A lower bound worked in full for HBN⁻ with N–B–H at 90°, (4e, 4o)

The model geometry is linear, with these bond lengths in Å: B–N 1.26; B–H 1.20. From there the angle N–B–H is set to 90°. H is the Coulomb Hamiltonian of 4 electrons in the 4 natural orbitals of a ¹A′ CASSCF/cc-pVDZ solution, with 5 inner orbitals (5 a′) kept full.

Orbitals (Cs labels; main atomic weights):
1 (a″): π(B–N); N 2p 62%, B 2p 37%
2 (a′): in-plane π(B–N); N 2p 41%, B 2p 38%
3 (a′): in-plane π*(B–N); N 2p 54%, B 2p 30%
4 (a″): π*(B–N); B 2p 60%, N 2p 37%

With E_pq = Σ_σ a†_pσ a_qσ, and leaving out the constant energy of the nuclei and inner orbitals, H = Σ h_pq E_pq + ½ Σ (pq|rs)(E_pq E_rs − δ_qr E_ps). The integrals below, rounded to whole millihartrees (mEh), define this finite model, whose lower bounds say nothing about the continuum. Those not related to them by permutation symmetry are zero.
h₁₁ = −1403, h₂₂ = −1302, h₃₃ = −1137, h₄₄ = −996, h₁₄ = 203, h₂₃ = −203
(11|11) = 493, (22|22) = 423, (33|33) = 476, (44|44) = 461, (11|22) = 403, (11|33) = 430, (11|44) = 458, (22|33) = 436, (22|44) = 402, (33|44) = 428
(12|12) = 20, (13|13) = 15, (14|14) = 133, (23|23) = 147, (24|24) = 26, (34|34) = 22
(11|14) = −105, (11|23) = 94, (12|13) = 6, (12|24) = 5, (12|34) = −18, (13|24) = −16, (13|34) = −5, (14|22) = −41, (14|23) = −108, (14|33) = −79, (14|44) = −74, (22|23) = 33, (23|33) = 72, (23|44) = 57, (24|34) = −6

Enclose its lowest singlet energy E by a trial state and a certificate short enough to check.

Energy bounds are rounded outwards (lower ones down, upper ones up), and floors on eigenvalues and the certificate's constant are rounded down. Gaps come from the printed energies.

The determinant Φ with occupations |2200⟩ has E₀ = 2h₁₁ + 2h₂₂ + (11|11) + (22|22) + 4(11|22) − 2(12|12) = −2922. These orthogonal functions have its spin:
E₃₂E₄₁Φ, with squared norm 4 and coupling to Φ −2(13|24) + 4(14|23) = −400
E₃₂²Φ/2, with coupling to Φ (23|23) = 147, lies −2h₂₂ + 2h₃₃ − (22|22) + (33|33) − 4(11|22) + 4(11|33) + 2(12|12) − 2(13|13) = 501 above it
E₄₁²Φ/2, with coupling to Φ (14|14) = 133
E₃₁²E₄₂²Φ/4, with coupling to Φ 0
On Φ and these, H − E₀ has the lower triangle [0; −400, 3518; 147, −396, 501; 133, −396, 0, 766; 0, −400, 133, 147, 1261]. The coefficients 1, 0.07, −0.22, −0.13, 0.06 give E ≤ −2922 − 86.0488/1.0885 ≤ −3001.05. Full CI, which is numerically exact, gives E ≤ −3005.876, so the correlation energy E₀ − E is 83.876 mEh.

On 4 electrons, H is a sum over pairs of K = (h + h′)/3 + v, where h and h′ act on the pair's two electrons and v is their repulsion. A singlet has on average 3 singlet and 3 triplet pairs. Each costs at least K's lowest eigenvalue for its spin (the D condition). The normalized pair 11 has 2×(−1403)/3 + 493 = −442.3, and 12 has (−1403 − 1302)/3 + 403 ± 20. Here are K's blocks, as rounded lower triangles, each with a floor on its eigenvalues that was proved by exact elimination.
Singlet 11, 14, 22, 23, 33, 44: [−442.3; −52.8, −208.7; 20.0, 7.1, −445.0; 8.5, −34.0, −49.0, −230.0; 15.0, −7.1, 147.0, 6.1, −282.0; 133.0, −9.0, 26.0, −8.5, 22.0, −203.0] ≥ −540.3
Singlet 12, 13, 24, 34: [−478.7; 32.3, −401.7; 31.7, −126.0, −338.0; −124.0, −16.3, −16.7, −261.0] ≥ −554.6
Triplet 12, 13, 24, 34: [−518.7; 20.3, −431.7; −21.7, 90.0, −390.0; 92.0, 6.3, −4.7, −305.0] ≥ −563.4
Triplet 14, 23: [−474.7; −2.0, −524.0] ≥ −524.1
So E ≥ −3×554.6 − 3×563.4 = −3354.0, a gap of 415% of the correlation energy.

Holes give the Q condition. The full shell has the Fock elements F₁₁ = −1403 + 493 + 2×403 − 20 + 2×430 − 15 + 2×458 − 133 = 1504, F₂₂ = −1302 + 423 + 2×403 − 20 + 2×436 − 147 + 2×402 − 26 = 1410, F₃₃ = −1137 + 476 + 2×430 − 15 + 2×436 − 147 + 2×428 − 22 = 1743, F₄₄ = −996 + 461 + 2×458 − 133 + 2×402 − 26 + 2×428 − 22 = 1860, F₁₄ = −216 and F₂₃ = 204, and the energy tr(h + F) = 1679. Its 4 holes have −F for h and the same repulsion, and form 3 singlet and 3 triplet pairs.
Singlet 11, 14, 22, 23, 33, 44: [−509.7; −46.7, −530.3; 20.0, 7.1, −517.0; 8.5, −34.0, −49.5, −468.0; 15.0, −7.1, 147.0, 5.7, −686.0; 133.0, −2.8, 26.0, −8.5, 22.0, −779.0] ≥ −836.2
Singlet 12, 13, 24, 34: [−548.3; 32.0, −637.3; 36.0, −126.0, −662.0; −124.0, −12.0, −17.0, −751.0] ≥ −810.0
Triplet 12, 13, 24, 34: [−588.3; 20.0, −667.3; −26.0, 90.0, −714.0; 92.0, 2.0, −5.0, −795.0] ≥ −831.1
Triplet 14, 23: [−796.3; −2.0, −762.0] ≥ −796.5
So E ≥ 1679 − 3×836.2 − 3×831.1 = −3322.9, a gap of 378%.

Subtracting squares first does better. Let γ_pq = ⟨E_pq⟩ and Γ_pq,rs = Σ_στ ⟨a†_pσ a†_qτ a_sτ a_rσ⟩ = Γ_qp,sr = Γ_rs,pq in a real state, so that ⟨H⟩ = Σ h_pq γ_pq + ½ Σ (pr|qs) Γ_pq,rs. ‖B‖² is ⟨B†B⟩ summed over any spin components, and P†_pq = a†_p↑a†_q↓ + a†_q↑a†_p↓ (one term if p = q).
s₁ = ‖E₁₄ − 0.85E₂₃ − 0.38E₃₂ + 0.29E₄₁‖² = 0.0841γ₁₁ + 0.1444γ₂₂ + 0.7225γ₃₃ + γ₄₄ + 1.0841Γ₁₄,₄₁ + 0.8669Γ₂₃,₃₂ + 0.58Γ₁₁,₄₄ − 1.253Γ₁₂,₄₃ − 1.9204Γ₁₃,₄₂ + 0.646Γ₂₂,₃₃
s₂ = ‖P†₂₂ − 0.81P†₂₃ + 0.18P†₃₃ + 0.12P†₁₄‖² = 2.3734 − 0.0144γ₁₁ − 1.6561γ₂₂ − 0.6885γ₃₃ − 0.0144γ₄₄ + 1.9116γ₂₃ + 0.0144Γ₁₄,₁₄ + 0.0144Γ₁₄,₄₁ + 0.5Γ₂₂,₂₂ + 0.6561Γ₂₃,₂₃ + 0.6561Γ₂₃,₃₂ + 0.0162Γ₃₃,₃₃ + 0.24Γ₁₄,₂₂ − 0.1944Γ₁₄,₂₃ − 0.1944Γ₁₄,₃₂ + 0.0432Γ₁₄,₃₃ − 1.62Γ₂₂,₂₃ + 0.18Γ₂₂,₃₃ − 0.2916Γ₂₃,₃₃
s₃ = ‖P†₁₁ − 0.61P†₁₄ + 0.16P†₄₄ + 0.08P†₂₃‖² = 1.7826 − 1.3721γ₁₁ − 0.0064γ₂₂ − 0.0064γ₃₃ − 0.3977γ₄₄ + 1.4152γ₁₄ + 0.5Γ₁₁,₁₁ + 0.3721Γ₁₄,₁₄ + 0.3721Γ₁₄,₄₁ + 0.0064Γ₂₃,₂₃ + 0.0064Γ₂₃,₃₂ + 0.0128Γ₄₄,₄₄ − 1.22Γ₁₁,₁₄ + 0.16Γ₁₁,₂₃ + 0.16Γ₁₁,₄₄ − 0.0976Γ₁₄,₂₃ − 0.0976Γ₁₄,₃₂ − 0.1952Γ₁₄,₄₄ + 0.0256Γ₂₃,₄₄
s₄ = ‖P†₁₂ − 0.21P†₃₄ + 0.07P†₁₃‖² = 2.098 − 1.0049γ₁₁ − γ₂₂ − 0.049γ₃₃ − 0.0441γ₄₄ + 0.0294γ₁₄ − 0.14γ₂₃ + Γ₁₂,₁₂ + Γ₁₂,₂₁ + 0.0049Γ₁₃,₁₃ + 0.0049Γ₁₃,₃₁ + 0.0441Γ₃₄,₃₄ + 0.0441Γ₃₄,₄₃ + 0.14Γ₁₂,₁₃ + 0.14Γ₁₂,₃₁ − 0.42Γ₁₂,₃₄ − 0.42Γ₁₂,₄₃ − 0.0294Γ₁₃,₃₄ − 0.0294Γ₁₃,₄₃
s₅ = ‖P†₂₂ + 0.97P†₁₁ + 0.27P†₃₃ + 0.2P†₄₄‖² = 2.0538 − 0.9409γ₁₁ − γ₂₂ − 0.0729γ₃₃ − 0.04γ₄₄ + 0.47045Γ₁₁,₁₁ + 0.5Γ₂₂,₂₂ + 0.03645Γ₃₃,₃₃ + 0.02Γ₄₄,₄₄ + 0.97Γ₁₁,₂₂ + 0.2619Γ₁₁,₃₃ + 0.194Γ₁₁,₄₄ + 0.27Γ₂₂,₃₃ + 0.2Γ₂₂,₄₄ + 0.054Γ₃₃,₄₄
s₆ = ‖E₁₃ − 0.66E₂₄ − 0.06E₄₂‖² = 0.0036γ₂₂ + γ₃₃ + 0.4356γ₄₄ + Γ₁₃,₃₁ + 0.4392Γ₂₄,₄₂ − 0.12Γ₁₂,₃₄ − 1.32Γ₁₄,₃₂ + 0.0792Γ₂₂,₄₄
s₇ = ‖E₃₄ + 0.65E₁₂ − 0.63E₂₁ − 0.58E₄₃‖² = 0.3969γ₁₁ + 0.4225γ₂₂ + 0.3364γ₃₃ + γ₄₄ + 0.8194Γ₁₂,₂₁ + 1.3364Γ₃₄,₄₃ − 0.819Γ₁₁,₂₂ − 2.014Γ₁₃,₂₄ + 2.0308Γ₁₄,₂₃ − 1.16Γ₃₃,₄₄
s₈ = ‖E₂₃ + 0.89E₁₄ + 0.11E₃₂ − 0.01E₄₁‖² = 0.0001γ₁₁ + 0.0121γ₂₂ + γ₃₃ + 0.7921γ₄₄ + 0.7922Γ₁₄,₄₁ + 1.0121Γ₂₃,₃₂ − 0.0178Γ₁₁,₄₄ + 0.1758Γ₁₂,₄₃ + 1.7778Γ₁₃,₄₂ + 0.22Γ₂₂,₃₃
s₉ = ‖E₁₂ − 0.68E₃₄ − 0.67E₄₃ + 0.56E₂₁‖² = 0.3136γ₁₁ + γ₂₂ + 0.4489γ₃₃ + 0.4624γ₄₄ + 1.3136Γ₁₂,₂₁ + 0.9113Γ₃₄,₄₃ + 1.12Γ₁₁,₂₂ − 2.1016Γ₁₃,₂₄ − 2.1104Γ₁₄,₂₃ + 0.9112Γ₃₃,₄₄

In ⟨H⟩ − 151.6s₁ − 65s₂ − 91s₃ − 30.6s₄ − 30s₅ − 45.9s₆ − 16s₇ − 10.9s₈ − s₉, these coefficients change:
constant: −2.3734×65 − 1.7826×91 − 2.098×30.6 − 2.0538×30 ≥ −442.31
γ₁₁: −1403 − 0.0841×151.6 + 0.0144×65 + 1.3721×91 + 1.0049×30.6 + 0.9409×30 − 0.3969×16 − 0.0001×10.9 − 0.3136×1 ≈ −1237.64
γ₂₂: −1302 − 0.1444×151.6 + 1.6561×65 + 0.0064×91 + 30.6 + 30 − 0.0036×45.9 − 0.4225×16 − 0.0121×10.9 − 1 ≈ −1163.12
γ₃₃: −1137 − 0.7225×151.6 + 0.6885×65 + 0.0064×91 + 0.049×30.6 + 0.0729×30 − 45.9 − 0.3364×16 − 10.9 − 0.4489×1 ≈ −1260.14
γ₄₄: −996 − 151.6 + 0.0144×65 + 0.3977×91 + 0.0441×30.6 + 0.04×30 − 0.4356×45.9 − 16 − 0.7921×10.9 − 0.4624×1 ≈ −1153.01
γ₁₄: 406 − 1.4152×91 − 0.0294×30.6 ≈ 276.32
γ₂₃: −406 − 1.9116×65 + 0.14×30.6 = −525.97
Γ₁₁,₁₁: 246.5 − 0.5×91 − 0.47045×30 ≈ 186.89
Γ₁₂,₁₂: 403 − 30.6 = 372.4
Γ₁₂,₂₁: 20 − 30.6 − 0.8194×16 − 1.3136×1 ≈ −25.02
Γ₁₃,₁₃: 430 − 0.0049×30.6 ≈ 429.85
Γ₁₃,₃₁: 15 − 0.0049×30.6 − 45.9 ≈ −31.05
Γ₁₄,₁₄: 458 − 0.0144×65 − 0.3721×91 ≈ 423.2
Γ₁₄,₄₁: 133 − 1.0841×151.6 − 0.0144×65 − 0.3721×91 − 0.7922×10.9 ≈ −74.78
Γ₂₂,₂₂: 211.5 − 0.5×65 − 0.5×30 = 164
Γ₂₃,₂₃: 436 − 0.6561×65 − 0.0064×91 ≈ 392.77
Γ₂₃,₃₂: 147 − 0.8669×151.6 − 0.6561×65 − 0.0064×91 − 1.0121×10.9 ≈ −38.68
Γ₂₄,₄₂: 26 − 0.4392×45.9 ≈ 5.84
Γ₃₃,₃₃: 238 − 0.0162×65 − 0.03645×30 ≈ 235.85
Γ₃₄,₃₄: 428 − 0.0441×30.6 ≈ 426.65
Γ₃₄,₄₃: 22 − 0.0441×30.6 − 1.3364×16 − 0.9113×1 ≈ −1.64
Γ₄₄,₄₄: 230.5 − 0.0128×91 − 0.02×30 ≈ 228.74
Γ₁₁,₁₄: −210 + 1.22×91 = −98.98
Γ₁₁,₂₂: 20 − 0.97×30 + 0.819×16 − 1.12×1 ≈ 2.88
Γ₁₁,₂₃: 12 − 0.16×91 = −2.56
Γ₁₁,₃₃: 15 − 0.2619×30 ≈ 7.14
Γ₁₁,₄₄: 133 − 0.58×151.6 − 0.16×91 − 0.194×30 + 0.0178×10.9 ≈ 24.89
Γ₁₂,₁₃: 188 − 0.14×30.6 ≈ 183.72
Γ₁₂,₃₁: 12 − 0.14×30.6 ≈ 7.72
Γ₁₂,₃₄: −32 + 0.42×30.6 + 0.12×45.9 = −13.64
Γ₁₂,₄₃: −216 + 1.253×151.6 + 0.42×30.6 − 0.1758×10.9 ≈ −15.11
Γ₁₃,₂₄: −36 + 2.014×16 + 2.1016×1 ≈ −1.67
Γ₁₃,₃₄: −10 + 0.0294×30.6 ≈ −9.1
Γ₁₃,₄₂: −216 + 1.9204×151.6 − 1.7778×10.9 ≈ 55.75
Γ₁₃,₄₃: −158 + 0.0294×30.6 ≈ −157.1
Γ₁₄,₂₂: 10 − 0.24×65 = −5.6
Γ₁₄,₂₃: −36 + 0.1944×65 + 0.0976×91 − 2.0308×16 + 2.1104×1 ≈ −44.86
Γ₁₄,₃₂: −32 + 0.1944×65 + 0.0976×91 + 1.32×45.9 ≈ 50.11
Γ₁₄,₃₃: −10 − 0.0432×65 ≈ −12.81
Γ₁₄,₄₄: −148 + 0.1952×91 ≈ −130.24
Γ₂₂,₂₃: 66 + 1.62×65 = 171.3
Γ₂₂,₃₃: 147 − 0.646×151.6 − 0.18×65 − 0.27×30 − 0.22×10.9 ≈ 26.87
Γ₂₂,₄₄: 26 − 0.2×30 − 0.0792×45.9 ≈ 16.36
Γ₂₃,₃₃: 144 + 0.2916×65 ≈ 162.95
Γ₂₃,₄₄: −12 − 0.0256×91 ≈ −14.33
Γ₃₃,₄₄: 22 − 0.054×30 + 1.16×16 − 0.9112×1 ≈ 38.03
Sharing each, unrounded, among its equal moments gives new integrals, and a new K.
Singlet 11, 14, 22, 23, 33, 44: [−451.32; −4.86, −448.46; 2.88, −3.96, −447.41; −1.81, 2.62, −2.84, −453.67; 7.14, −9.06, 26.87, −8.75, −368.39; 24.89, −26.96, 16.36, −10.13, 38.03, −311.21] ≥ −455.96
Singlet 12, 13, 24, 34: [−452.88; 8.05, −433.79; 10.05, 27.04, −364.20; −14.37, −37.05, −36.66, −379.38] ≥ −455.88
Triplet 12, 13, 24, 34: [−402.83; 0.34, −371.69; −0.05, −28.71, −375.89; 0.73, 27.95, −24.66, −376.09] ≥ −402.94
Triplet 14, 23: [−298.90; −47.49, −376.30] ≥ −398.87
So E ≥ −442.31 − 3×455.96 − 3×402.94 = −3019.01, a gap of 16%, and with the short trial state −3019.01 ≤ E ≤ −3001.05.

What each square buys, with the weights optimized afresh each time:
square | E ≥ with those up to it | E ≥ with all but it
s₁ | −3147.7 | −3236
s₂ | −3119.7 | −3114.9
s₃ | −3097.2 | −3096.1
s₄ | −3048.9 | −3038.5
s₅ | −3031.9 | −3030.5
s₆ | −3026.0 | −3027.3
s₇ | −3022.1 | −3024.1
s₈ | −3018.8 | −3022.1
s₉ | −3018.5 | −3018.8

A semidefinite program over all squares of aa, a†a† and a†a (DQG) certifies −3009.89 (a gap of 4.8%, in 0.01 s). Adding T1 and T2′, the sums of two squares of cubic operators whose three-electron terms cancel, gives −3006.503 (a gap of 0.75%, in 0.04 s).